Weighted clusters for the spin-1 bilinear-biquadratic model on a 1/8-depleted body-centred cubic lattice, J = (0.2, 1, 1), b = 1.5

Spins 1 sit on an infinite body-centred cubic lattice with 1/8 of its sites removed. Its 3D cell has seven sites (A1, A2, B, C1 to C4), and C2(0,−1,0) is C2 shifted by (0,−1,0) cells. Each cell's 24 bonds form three symmetry classes:
class 1, J₁ = 0.2: A1–C2, A1–C2(0,−1,0), A1–C4, A1–C4(1,0,0), A2–C1, A2–C1(0,1,0), A2–C3, A2–C3(−1,0,0) (making sheets)
class 2, J₂ = 1: A1–C1, A1–C1(1,0,0), A1–C3, A1–C3(0,−1,0), A2–C2, A2–C2(−1,0,0), A2–C4, A2–C4(0,1,0) (making sheets)
class 3, J₃ = 1: B–C1(0,1,1), B–C1(1,1,1), B–C2, B–C2(−1,0,0), B–C3(0,0,1), B–C3(0,1,1), B–C4, B–C4(0,1,0) (making sheets)
H = Σ J [Sᵢ·Sⱼ + b (Sᵢ·Sⱼ)²] counts each bond once, with b = 1.5 and ħ = 1. Bound the ground-state energy per site, e.

Bounds are rounded outwards (lower ones down, upper ones up). Gaps and percentages come from the printed numbers.

Let c₁, c₂, c₃ be the means of ⟨S·S⟩ over each class and q₁, q₂, q₃ those of ⟨(S·S)²⟩ over each class. Then e = (8/35)c₁ + (8/7)c₂ + (8/7)c₃ + (12/35)q₁ + (12/7)q₂ + (12/7)q₃. One bond has S·S = −2, −1, 1 at total spin 0, 1, 2, with levels 0.8, 0.1, 0.5 in class 1; 4, 0.5, 2.5 in classes 2 and 3. Term by term, e ≥ (8/7) × 0.1 + (16/7) × 0.5 > 1.2571.

Any state bounds e from above. These repeat a unit along the given cell vectors, perhaps with commuting or disjoint gates on top, so that interval arithmetic can evaluate them on the infinite lattice.
optimized unit | repeated by | e ≤
seven unentangled spins | (1,0,0) (0,1,0) (0,0,1) | 3.7715
one 10-site and two 9-site clusters | (1,0,1) (1,−1,−1) (0,2,0) | 3.6007
one 10-site and two 9-site clusters joined by nine 3-site gates | (1,0,1) (1,−1,−1) (0,2,0) | 3.5081

For Anderson's cluster bound, spread one cell's total couplings, 1.6 for c₁, 8 for c₂, 8 for c₃, 2.4 for q₁, 12 for q₂ and 12 for q₃, over the matching terms in a cluster, to make an operator W. Averaged over its symmetry copies, ⟨W⟩ = 7e in the ground state, so e ≥ λ/7 for its lowest eigenvalue λ. The weights can be tuned, and other terms added with weights that cancel over equivalent places, since neither changes that average. These are five of 32 clusters tried with tuned weights, each the best trade-off of bound and simplicity in its size range, except IV, picked as a weaker contrast:
I, a square with one of its 17 neighbours: A1, C1, A2, C3, B(0,−1,−1)
II, a square with two of its 18 neighbours: A1, C1, B(0,−1,−1), C1(1,0,0), C4, C4(1,0,0)
III, a class-2 bond with six of its twelve neighbours: A1, C1, B(0,−1,−1), C1(1,0,0), C3, C3(0,−1,0), A2, A2(0,−1,0)
IV, a square with three of its 19 neighbours and one further site: A1, C2, B, C4, A2, C2(−1,0,0), C4(0,1,0), A1(−1,1,0)
V, a class-2 bond with eight of its twelve neighbours: A1, C1, B(0,−1,−1), C1(1,0,0), C4, A2, A2(0,−1,0), C3, C3(0,−1,0), B(−1,−1,−1)

The table has certified lower bounds on e, with the number of free weights in brackets. The gap is from a row's best bound to the best trial state's energy, relative to 1.5205, that state's depth below the infinite-temperature energy 176/35.
cluster | sites | bonds by class | equal weights | tuned weights | added pair terms | added four-site terms | gap | seconds
I | 5 | 2+2+2 | 2.6215 | none free | none free | none free | 58% | <0.1
II | 6 | 2+2+2 | 2.6035 | none free | none free | none free | 59% | <0.1
III | 8 | 4+4+4 | 2.7965 | 2.8030 (10) | 2.8050 (16) | 2.8059 (61) | 46% | 3
IV | 8 | 4+4+4 | 2.7671 | none free | 2.7873 (2) | 2.7955 (7) | 47% | 0.4
V | 10 | 5+6+5 | 2.6259 | 2.8674 (16) | 2.8863 (26) | not run | 41% | 34
On V, tuned weights close 27% of the gap from 2.6259 and added pair terms 2.1%. The 5 sites of I beat the 6 of II by 0.018.

Number the sites of III from 1 to 8. Each row's terms share its weight evenly.
for | terms | equal weight | mean in a ground state of that W | tuned weight
c₁ | 2–7, 2–8 | 0.8 | −0.143 | 1
c₁ | 5–7, 6–8 | 0.8 | −0.314 | 0.6
c₂ | 1–2 | 2 | −0.528 | 2.9
c₂ | 1–4 | 2 | −0.548 | 1.3
c₂ | 1–5, 1–6 | 4 | −0.525 | 3.8
c₃ | 2–3 | 2 | −0.528 | 2.9
c₃ | 3–4 | 2 | −0.548 | 1.3
c₃ | 3–5, 3–6 | 4 | −0.525 | 3.8
q₁ | 2–7, 2–8 | 1.2 | 1.217 | 1.3
q₁ | 5–7, 6–8 | 1.2 | 1.118 | 1.1
q₂ | 1–2 | 3 | 1.069 | 3.9
q₂ | 1–4 | 3 | 1.069 | 2.1
q₂ | 1–5, 1–6 | 6 | 1.068 | 6
q₃ | 2–3 | 3 | 1.069 | 3.9
q₃ | 3–4 | 3 | 1.069 | 2.1
q₃ | 3–5, 3–6 | 6 | 1.068 | 6
Equal weights let c₁ be −0.314 on 5–7 but −0.143 on the equivalent 2–7. Tuning gives these two terms the weights 0.30 and 0.50, and both means become −0.166 in a mixture of the tuned W's lowest states. For total Sᶻ = 0, 1, 2, 3, 4, W's lowest levels are 19.6183, 19.6183, 19.6199, 21.0852, 21.3300, and no other sector goes below the least of them. With these rounded weights, interval Cholesky factorization proves W ≥ 19.6183, so e ≥ 2.8026. The table's 2.8030 comes from a separate certificate, with the weights tuned to seven decimals.

That optimum still tells apart operators that the lattice makes equivalent. Added terms equalize the set below, the best of up to four tried, using one of the six further free weights.
added terms | mean beforehand | weight
S·S on 2–4 | −0.838 | 0.21
S·S on 5–6 | −0.877 | −0.21
The 16 earlier weights are now 1.04, 0.56, 2.82, 1.26, 3.92, 2.8, 1.24, 3.96, 1.43, 0.97, 3.92, 1.97, 6.11, 4.02, 2.06, 5.92. With this rounding, W ≥ 19.6245, so e ≥ 2.8035, a gain of 0.0009. The table's 2.8050 comes from a separate certificate, with all 16 free weights tuned to seven decimals.

The best lower bound is the table's entry for V with added pair terms, whose certificate isn't printed. So 2.8863 ≤ e ≤ 3.5081, which is 0.2634 to 0.8852 below the unentangled state's 3.7715.
uncertified mean | optimum of cluster V | best trial state | difference × coefficient in e
c₁ | −0.1080 | 0.0000 | 0.0247
c₂ | −0.5007 | −0.2482 | 0.2886
c₃ | −0.4994 | −0.1655 | 0.3816
q₁ | 1.1798 | 1.1050 | −0.0256
q₂ | 1.0645 | 1.0389 | −0.0439
q₃ | 1.0644 | 1.0623 | −0.0036
The last column adds up to 0.6218, which is cluster V's gap.

Retuning cluster III, without added terms, at other values of b gives these bounds, beside some of its uncertified means:
b | e ≥ | q₁ | q₂ | q₃
0 | −3.1429 | 2.29 | 2.29 | 2.29
0.5 | −0.3697 | 2.19 | 2.08 | 2.08
1 | 1.4142 | 1.26 | 1.13 | 1.13
2 | 4.1380 | 1.14 | 1.04 | 1.04
2.5 | 5.4472 | 1.11 | 1.03 | 1.03
3.5 | 8.0273 | 1.08 | 1.01 | 1.01
Used as a trial state at another b, the original ground state has energy e + ((8/35)q₁ + (8/7)q₂ + (8/7)q₃)(b − 1.5), which can't be below that row's bound. Since e ≤ 3.5081, b = 0.5 gives (8/35)q₁ + (8/7)q₂ + (8/7)q₃ ≤ (−0.3697 − 3.5081)/(−1) ≤ 3.878.